Density-matrix bounds for Mg₂O as Mg1–O–Mg2 bends, (6e, 8o)

The model geometry is linear, with these bond lengths in Å: each Mg–O 1.81. From there the angle Mg1–O–Mg2 is set to θ = 90°, 105°, 120°, 135°, 150°, 165° and 180°. At each point H is the Coulomb Hamiltonian of 6 electrons in the 8 natural orbitals of a ¹A₁ CASSCF/cc-pVDZ solution, with 13 inner orbitals (6 a₁, 1 a₂, 1 b₁, 5 b₂) kept full. This finite model is defined by its integrals in double precision, and its lower bounds say nothing about the continuum.

Orbitals at 165° (C2v labels; main atomic weights; outer means beyond the valence shells):
1 (b₁): O 2pπ
2 (a₁): O 2p
3 (a₁): nonbonding; Mg 3s 78%, Mg 3p 18%
4 (b₂): nonbonding; Mg 3s 75%, Mg 3p 21%
5 (a₁), 6 (b₁): partly outer O p
7 (a₂), 8 (b₂): outer O d

E(θ) is H's lowest singlet eigenvalue, in millihartree (mEh) from −474.047 hartree. The correlation energy will mean its depth below the restricted Hartree–Fock solution of H that is reached from Φ, the closed-shell determinant of these orbitals with most weight in that state. How do the lower bounds hold up along this path, and do MP2 or coupled cluster fall below them?

Energy bounds are rounded outwards (lower ones down, upper ones up), and MP2, CCSD and CCSD(T) energies towards E. The bounds' gaps, and the percentages that follow, come from the printed numbers.

⟨H⟩ is linear in the one- and two-electron density matrices (the moments), so its minimum under conditions that every state obeys is a lower bound, here certified in interval arithmetic. The minimizing moments are called the optimum. With annihilators a, occupations n = a†a and their total N, ⟨B†B⟩ ≥ 0 for any linear combination B of monomials aa (D), a†a† (Q) or a†a (G). For aaa (T1) or a†aa (T2), the three-electron terms cancel in ⟨B†B + BB†⟩ ≥ 0. The moments are spin-invariant, and obey the sum rules ⟨X(N − 6)⟩ = ⟨XS_z⟩ = 0 for X = 1 or a†a.

Full CI gives the trial state Ψ (¹A₁), which is numerically exact, so the gaps below are the lower bounds' own slack.
θ | natural occupations | weight of Φ | correlation energy | E ≤
90° | 1.97 1.96 1.59 0.41 0.04 0.03 0.00 0.00 | 0.77 | 106 | −113.206
105° | 1.97 1.96 1.38 0.62 0.03 0.03 0.00 0.00 | 0.67 | 125 | −130.976
120° | 1.97 1.97 1.26 0.74 0.03 0.03 0.00 0.00 | 0.61 | 137 | −140.163
135° | 1.97 1.97 1.21 0.79 0.03 0.03 0.00 0.00 | 0.59 | 144 | −144.589
150° | 1.97 1.97 1.19 0.81 0.03 0.03 0.00 0.00 | 0.58 | 147 | −146.542
165° | 1.97 1.97 1.19 0.81 0.03 0.03 0.00 0.00 | 0.58 | 148 | −147.313
180° | 1.97 1.97 1.19 0.81 0.03 0.03 0.00 0.00 | 0.58 | 148 | −147.481

Lower bounds, with each gap as a share of the correlation energy:
θ | DQ | DQG | DQG+T1 | DQG+T1+T2
90° | −305.5 (181%) | −117.54 (4.1%) | −115.168 (1.9%) | −113.552 (0.33%)
105° | −322.5 (153%) | −134.66 (2.9%) | −132.810 (1.5%) | −131.320 (0.28%)
120° | −330.1 (139%) | −143.22 (2.2%) | −141.801 (1.2%) | −140.476 (0.23%)
135° | −333.2 (131%) | −147.23 (1.8%) | −146.045 (1.0%) | −144.871 (0.20%)
150° | −334.4 (128%) | −148.91 (1.6%) | −147.844 (0.89%) | −146.802 (0.18%)
165° | −335.2 (127%) | −149.49 (1.5%) | −148.487 (0.79%) | −147.558 (0.17%)
180° | −336.3 (128%) | −149.53 (1.4%) | −148.587 (0.75%) | −147.721 (0.16%)
mean seconds | 0.1 | 0.3 | 0.7 | 3.3

Next is the DQG optimum, uncertified. An eigenvalue is the least value of a condition's mean square over B with coefficients of norm 1 (– if above −10⁻⁵).
θ | DQG gap | largest difference from Ψ's occupations | T1 eigenvalue | T2 eigenvalue | gap closed by T1
90° | 4.334 | 0.0067 | −0.0093 | −0.019 | 55%
105° | 3.684 | 0.0052 | −0.0088 | −0.016 | 50%
120° | 3.057 | 0.0041 | −0.0081 | −0.013 | 46%
135° | 2.641 | 0.0033 | −0.0075 | −0.0097 | 45%
150° | 2.368 | 0.0029 | −0.0080 | −0.0095 | 45%
165° | 2.177 | 0.0027 | −0.0076 | −0.0089 | 46%
180° | 2.049 | 0.0026 | −0.0063 | −0.0074 | 46%

At 90°, where the DQG gap is largest in mEh, Ψ has the leading weights |22200000⟩ 0.766, |22020000⟩ 0.199, |11201100⟩ 0.010 (digits are occupations of that point's natural orbitals, in order). The DQG optimum violates T1, for example on orbitals 1 [on O], 3 [σ*(Mg–O)] and 6 [partly outer]. For B = a₆↑a₃↑a₁↑ (braces are anticommutators), {B†, B} = n₁↑n₃↑n₆↑ + (1−n₁↑)(1−n₃↑)(1−n₆↑) = 1 − n₁↑ − n₃↑ − n₆↑ + n₁↑n₃↑ + n₁↑n₆↑ + n₃↑n₆↑ has the mean 0.001 in Ψ, but −0.008 in that optimum. Alone, this inequality gives E ≥ −117.30, closing 5.5% of the gap.

That optimum also violates T2, for example on orbitals 2 [O 2pπ], 3 [σ*(Mg–O)] and 5 [partly outer]. For B = a†₃↓a₅↑a₂↑, {B†, B} = n₂↑(1−n₃↓)n₅↑ + (1−n₂↑)n₃↓(1−n₅↑) = n₃↓ − n₂↑n₃↓ + n₂↑n₅↑ − n₃↓n₅↑ has the mean 0.001 in Ψ, but −0.007 in that optimum. Alone, this inequality gives E ≥ −117.33, closing 4.8% of the gap.

At 165°, Ψ has the leading weights |22200000⟩ 0.578, |22020000⟩ 0.392, |11201100⟩ 0.0074. The DQG optimum violates T1, for example on orbitals 2 [O 2p], 3, 4 [nonbonding] and 5 [partly outer O p]. Take B₁ = a₅↓a₃↑a₂↑ and B₂ = a₄↓a₄↑a₃↑.
rounded mean of | Ψ | DQG
{B₁†, B₁} = n₂↑n₃↑n₅↓ + (1−n₂↑)(1−n₃↑)(1−n₅↓) = 1 − n₂↑ − n₃↑ − n₅↓ + n₂↑n₃↑ + n₂↑n₅↓ + n₃↑n₅↓ | 0.0065 | 0.0056
{B₂†, B₂} = n₃↑n₄↑n₄↓ + (1−n₃↑)(1−n₄↑)(1−n₄↓) | 0.0002 | 0.0005
{B₁†, B₂} = −[n₃↑ + (1−n₃↑)]a†₂↑a†₅↓a₄↓a₄↑ = −a†₂↑a†₅↓a₄↓a₄↑ | 0.0000 | −0.0054
In the last column the cross term's size exceeds the Cauchy–Schwarz limit √(0.0056×0.0005) = 0.0017. For B = B₁ + B₂, ⟨B†B + BB†⟩ = 0.0056 + 0.0005 − 2×0.0054 = −0.0047, against 0.0067 in Ψ. Alone, this 2×2 block gains next to nothing.

That optimum also violates T2, for example on orbitals 2 [O 2p], 4 [nonbonding] and 5 [partly outer O p]. Take B₁ = a†₅↓a₅↑a₄↓ and B₂ = a†₄↑a₅↑a₂↑.
rounded mean of | Ψ | DQG
{B₁†, B₁} = n₄↓n₅↑(1−n₅↓) + (1−n₄↓)(1−n₅↑)n₅↓ = n₅↓ + n₄↓n₅↑ − n₄↓n₅↓ − n₅↑n₅↓ | 0.0063 | 0.0051
{B₂†, B₂} = n₂↑(1−n₄↑)n₅↑ + (1−n₂↑)n₄↑(1−n₅↑) | 0.0008 | 0.0005
{B₁†, B₂} = [n₅↑ + (1−n₅↑)]a†₄↑a†₄↓a₅↓a₂↑ = a†₄↑a†₄↓a₅↓a₂↑ | 0.0000 | 0.0054
In the last column the cross term's size exceeds the Cauchy–Schwarz limit √(0.0051×0.0005) = 0.0016. For B = B₁ − B₂, ⟨B†B + BB†⟩ = 0.0051 + 0.0005 − 2×0.0054 = −0.0052, against 0.0071 in Ψ. Alone, this 2×2 block gains next to nothing.

At 180°, Ψ has the leading weights |22200000⟩ 0.579, |22020000⟩ 0.391, |11201100⟩ 0.0075. The DQG optimum violates T1, for example on orbitals 1 [O 2pπ], 3, 4 [nonbonding] and 5 [partly outer O p]. Take B₁ = a₅↓a₃↑a₁↑ and B₂ = a₄↓a₄↑a₃↑.
rounded mean of | Ψ | DQG
{B₁†, B₁} = n₁↑n₃↑n₅↓ + (1−n₁↑)(1−n₃↑)(1−n₅↓) = 1 − n₁↑ − n₃↑ − n₅↓ + n₁↑n₃↑ + n₁↑n₅↓ + n₃↑n₅↓ | 0.0066 | 0.0059
{B₂†, B₂} = n₃↑n₄↑n₄↓ + (1−n₃↑)(1−n₄↑)(1−n₄↓) | 0.0000 | 0.0004
{B₁†, B₂} = −[n₃↑ + (1−n₃↑)]a†₁↑a†₅↓a₄↓a₄↑ = −a†₁↑a†₅↓a₄↓a₄↑ | 0.0000 | −0.0046
In the last column the cross term's size exceeds the Cauchy–Schwarz limit √(0.0059×0.0004) = 0.0015. For B = B₁ + B₂, ⟨B†B + BB†⟩ = 0.0059 + 0.0004 − 2×0.0046 = −0.0029, against 0.0066 in Ψ. Alone, this 2×2 block gains next to nothing.

MP2, CCSD (iterated from the CISD amplitudes) and CCSD(T) are floating-point values for the same H, on the restricted Hartree–Fock solution that Φ relaxes to. A ? means that the printed bounds do not decide. Unmarked values lie above E.
θ | HOMO–LUMO gap (hartree) | MP2 | CCSD | CCSD(T)
90° | 0.20 | −81.3 | −110.9 | −112.87
105° | 0.16 | −89.0 | −128.4 | −130.994 ?
120° | 0.14 | −93.0 | −138.0 | −140.37 ?
135° | 0.13 | −96.4 | −143.06 | −144.758 ?
150° | 0.12 | −99.2 | −145.55 | −146.602 ?
165° | 0.12 | −101.1 | −146.74 | −147.276
180° | 0.12 | −102.0 | −147.15 | −147.391
None of the values shown falls below a lower bound.

One point's lower bound and another's upper bound enclose E(90°) − E(180°), which the trial energies put at 34.275.
conditions | at least | at most | width over that
DQG | −117.54 − (−147.481) = 29.941 | −113.206 − (−149.53) = 36.324 | 19%
DQG+T1 | −115.168 − (−147.481) = 32.313 | −113.206 − (−148.587) = 35.381 | 9.0%
DQG+T1+T2 | −113.552 − (−147.481) = 33.929 | −113.206 − (−147.721) = 34.515 | 1.7%
Even the last rung cannot show that 180° is lower than 165°.